Exactly solvable pieces for the spin-1/2 Heisenberg model on the frustrated bilayer triangular lattice, J = (1, 1, 1)

Spins 1/2 sit on the infinite frustrated bilayer triangular lattice. Its 2D cell has two sites (A1, A2), and A1(1,0) is A1 shifted by (1,0) cells. Each cell's 13 bonds form three symmetry classes:
class 1, J₁ = 1: A1–A1(1,0), A1–A1(0,1), A1–A1(1,−1), A2–A2(1,0), A2–A2(0,1), A2–A2(1,−1) (in a layer, making separate nets)
class 2, J₂ = 1: A1–A2 (rungs, making dimers)
class 3, J₃ = 1: A1–A2(1,0), A1–A2(−1,0), A1–A2(0,1), A1–A2(0,−1), A1–A2(1,−1), A1–A2(−1,1) (diagonals between the layers, making a connected net)
H = Σ J Sᵢ·Sⱼ counts each bond once, with ħ = 1. Bound the ground-state energy per site, e.

Decimal bounds are rounded outwards (lower ones down, upper ones up). Gaps and percentages come from the printed numbers.

Let cₖ be the mean of ⟨S·S⟩ over class k. The classes have 3, 1/2 and 3 bonds per site, so e = 3c₁ + (1/2)c₂ + 3c₃. An operator inequality on a small piece, averaged over its symmetry copies, constrains c₁, c₂ and c₃ in any state. Minimizing e under such constraints gives a lower bound. A piece's sites are numbered as listed, and a sum of spins shares its letter with its quantum number.

Single bonds allow −3/4 ≤ c₁, c₂, c₃ ≤ 1/4, so e ≥ −39/8, with the optimum c = (−3/4, −3/4, −3/4).

Stars.
(a) On the 13-arm star {A1, A2, A1(1,0), A1(−1,0), A1(0,1), A1(0,−1), A2(1,0), A2(−1,0), A2(0,1), A2(0,−1), A1(1,−1), A1(−1,1), A2(1,−1), A2(−1,1)}, K = S₂+…+S₁₄ and T = S₁+K give S₁·K = (1/2)T(T+1) − (1/2)K(K+1) − 3/8, with minimum −15/4 at (K, T) = (13/2, 6) (next −13/4 at (11/2, 5), then −11/4 at (9/2, 4)). Its six class-1, one class-2 and six class-3 bonds give 6c₁ + c₂ + 6c₃ ≥ −15/4, which the last optimum's −39/4 violates.
By (a), e = (1/2)(6c₁ + c₂ + 6c₃) ≥ −15/8, now at c = (−1/4, −1/4, −1/3).

Simplices.
(b) On the triangle {A1, A1(1,0), A1(0,1)}, T = S₁+S₂+S₃ gives S₁·S₂ + S₁·S₃ + S₂·S₃ = (1/2)T(T+1) − 9/8, with minimum −3/4 at T = 1/2 (next 3/4 at 3/2). Its three bonds of class 1 give 3c₁ ≥ −3/4, which the last optimum's −3/4 just meets.
(c) The triangle {A1, A2(1,0), A2(0,1)} has the levels of (b). Its bonds 2–3 (class 1) and 1–2, 1–3 (class 3) give c₁ + 2c₃ ≥ −3/4, which the last optimum's −11/12 violates.
(d) On the 5-site simplex {A1, A2, A1(1,0), A2(1,0), A2(0,1)}, T = S₁+…+S₅ gives (the sum of all pairs' products among S₁, S₂, S₃, S₄, S₅) = (1/2)T(T+1) − 15/8, with minimum −3/2 at T = 1/2 (next 0 at 3/2, then 5/2 at 5/2). Its bonds 1–3, 2–4, 2–5, 4–5 (class 1), 1–2, 3–4 (class 2) and 1–4, 1–5, 2–3, 3–5 (class 3) give 4c₁ + 2c₂ + 4c₃ ≥ −3/2, which the last optimum's −17/6 violates.
By (b), (c) and (d), e = (1/3)(3c₁) + (c₁ + 2c₃) + (1/4)(4c₁ + 2c₂ + 4c₃) ≥ −1/4 − 3/4 − 3/8 = −11/8, now at c = (−1/4, 1/4, −1/4).

Complete multipartite pieces.
(e) On the complete multipartite graph of 1 + 1 + 1 + 1 + 3 sites {A1(1,0), A1(0,1), A2(1,0), A2(0,1), A1, A2, A1(1,1)}, K = S₅+S₆+S₇ and T = S₁+S₂+S₃+S₄+K give (the sum of all pairs' products among S₁, S₂, S₃, S₄, K) = (1/2)T(T+1) − (1/2)K(K+1) − 3/2, with minimum −3 at (K, T) = (3/2, 1/2) (next −3/2 at (1/2, 1/2) and (3/2, 3/2), then 0 at (1/2, 3/2)). Its eight class-1, two class-2 and eight class-3 bonds give 8c₁ + 2c₂ + 8c₃ ≥ −3, which the last optimum's −7/2 violates.
By c₂ ≤ 1/4 and (e), e = (1/4)(−c₂) + (3/8)(8c₁ + 2c₂ + 8c₃) ≥ −1/16 − 9/8 = −19/16, now at c = (−1/8, 1/4, −5/16).

Pieces with weighted inner bonds.
(f) On the 6-site piece {A1, A1(1,0), A1(0,1), A2(0,1), A1(1,−1), A2(1,−1)}, K = S₁+S₂, L = S₃+S₄+S₅+S₆ and T = K+L give K·L + 3S₁·S₂ = (1/2)T(T+1) − (1/2)L(L+1) + K(K+1) − 9/4, with minimum −9/4 at (K, L, T) = (0, 0, 0), (0, 1, 1), (0, 2, 2) and (1, 2, 1) (next −5/4 at (1, 1, 0)). Its bonds 1–2, 1–3, 1–5, 2–3, 2–5 (class 1) and 1–4, 1–6, 2–4, 2–6 (class 3), counted with their weights, give 7c₁ + 4c₃ ≥ −9/4, which the last optimum's −17/8 satisfies.
(g) The 6-site piece {A1, A2(1,0), A1(0,1), A2(0,1), A1(1,−1), A2(1,−1)} has the levels of (f). Its bonds 1–3, 1–5, 2–4, 2–6 (class 1) and 1–2, 1–4, 1–6, 2–3, 2–5 (class 3), counted with their weights, give 4c₁ + 7c₃ ≥ −9/4, which the last optimum's −43/16 violates.
(h) On the 8-site piece {A1, A1(1,0), A2, A2(1,0), A1(0,1), A2(0,1), A1(1,−1), A2(1,−1)}, K = S₁+S₂, L = S₅+S₆, M = S₇+S₈, N = L+M, P = S₃+S₄+N and T = K+P give 2K·P + S₃·S₄ + S₃·N + S₄·N + S₇·S₈ + S₅·S₆ + 4S₁·S₂ = T(T+1) − (1/2)P(P+1) − (1/2)N(N+1) + (1/2)M(M+1) + (1/2)L(L+1) + K(K+1) − 21/4, with minimum −21/4 at (K, L, M, N, P, T) = (0, 0, 0, 0, 0, 0), (0, 0, 1, 1, 0, 0), (0, 1, 1, 2, 1, 1), (1, 1, 1, 2, 1, 0) and (1, 1, 1, 2, 2, 1) (next −17/4), up to swapping like groups of sites. Its ten class-1, four class-2 and ten class-3 bonds, counted with their weights, give 17c₁ + 6c₂ + 16c₃ ≥ −21/4, which the last optimum's −45/8 violates.
By (f), (g) and (h), e = (53/396)(7c₁ + 4c₃) + (16/99)(4c₁ + 7c₃) + (1/12)(17c₁ + 6c₂ + 16c₃) ≥ −53/176 − 4/11 − 7/16 = −97/88, now at c = (−9/44, 1/4, −9/44).

Trial states give upper bounds.
Point the spins in a plane, with A1 at 0°, A2 at 0°, and turn them by 120° and 240° per cell along the two axes. Then c₁ = (1/4)cos 120°, c₂ = (1/4)cos 0° and c₃ = (1/4)cos 120°, so e ≤ −5/8 = −0.625.
Put the whole cell up, reversing with each step along the second axis. Then 4 of 6, 0 of 1 and 4 of 6 bonds are antiparallel, so c = (−1/12, 1/4, −1/12) and e ≤ −3/8 = −0.375.
On each antiparallel bond, with i up and j down, now apply exp(−2iθ SˣᵢSʸⱼ), and write s = sin θ, u = cos θ. These gates commute, and a partner of spin S shortens a site's mean spin by u^(2S). Summing 2S over a site's partners gives m = 8. With g = uᵐ⁻¹, a gated bond's ⟨S·S⟩ is multiplied by gᵢgⱼ + s(gᵢ + gⱼ), and any other's by u^(2S) for each partner that its ends don't share:
  c₁ = (1/12)u⁸ − (1/6)u¹⁴ − (1/3)su⁷
  c₂ = 1/4
  c₃ = (1/12)u⁸ − (1/6)u¹⁴ − (1/3)su⁷
At s = 0.18, c ≈ (−0.11277, 0.25, −0.11277) and e ≤ −0.5516.

Each row keeps the pieces above it, except in the last column. Gaps run from the exact fractions above to the −5/8 of the coplanar state, relative to its magnitude.
pieces added | inequalities kept for these pieces (the strongest for each left side) | e ≥ | gap | e ≥ from these and single bonds
single bonds | 6 | −4.8750 | 680% | −4.8750
stars | 13 | −1.8750 | 200% | −1.8750
simplices | 6 | −1.3750 | 120% | −1.3750
complete multipartite pieces | 36 | −1.1875 | 90% | −1.1875
pieces with weighted inner bonds | 822 | −1.1023 | 76% | −1.1023
Of the inequalities kept in all rows together, 869 aren't printed above, as no bound in the table needs them.

So −1.1023 ≤ e ≤ −0.6250. The coplanar state, with c = (−1/8, 1/4, −1/8), leaves slack 7/8 in (f), 7/8 in (g) and 21/8 in (h). Multiplied by 53/396, 16/99 and 1/12, that is 25%, 30% and 46% of the gap of 21/44 (101% in all, owing to rounding). With e ≤ −5/8, the inequalities above force c₁ ≥ −0.250; c₂ ≥ −0.500; −0.465 ≤ c₃ ≤ 0.125.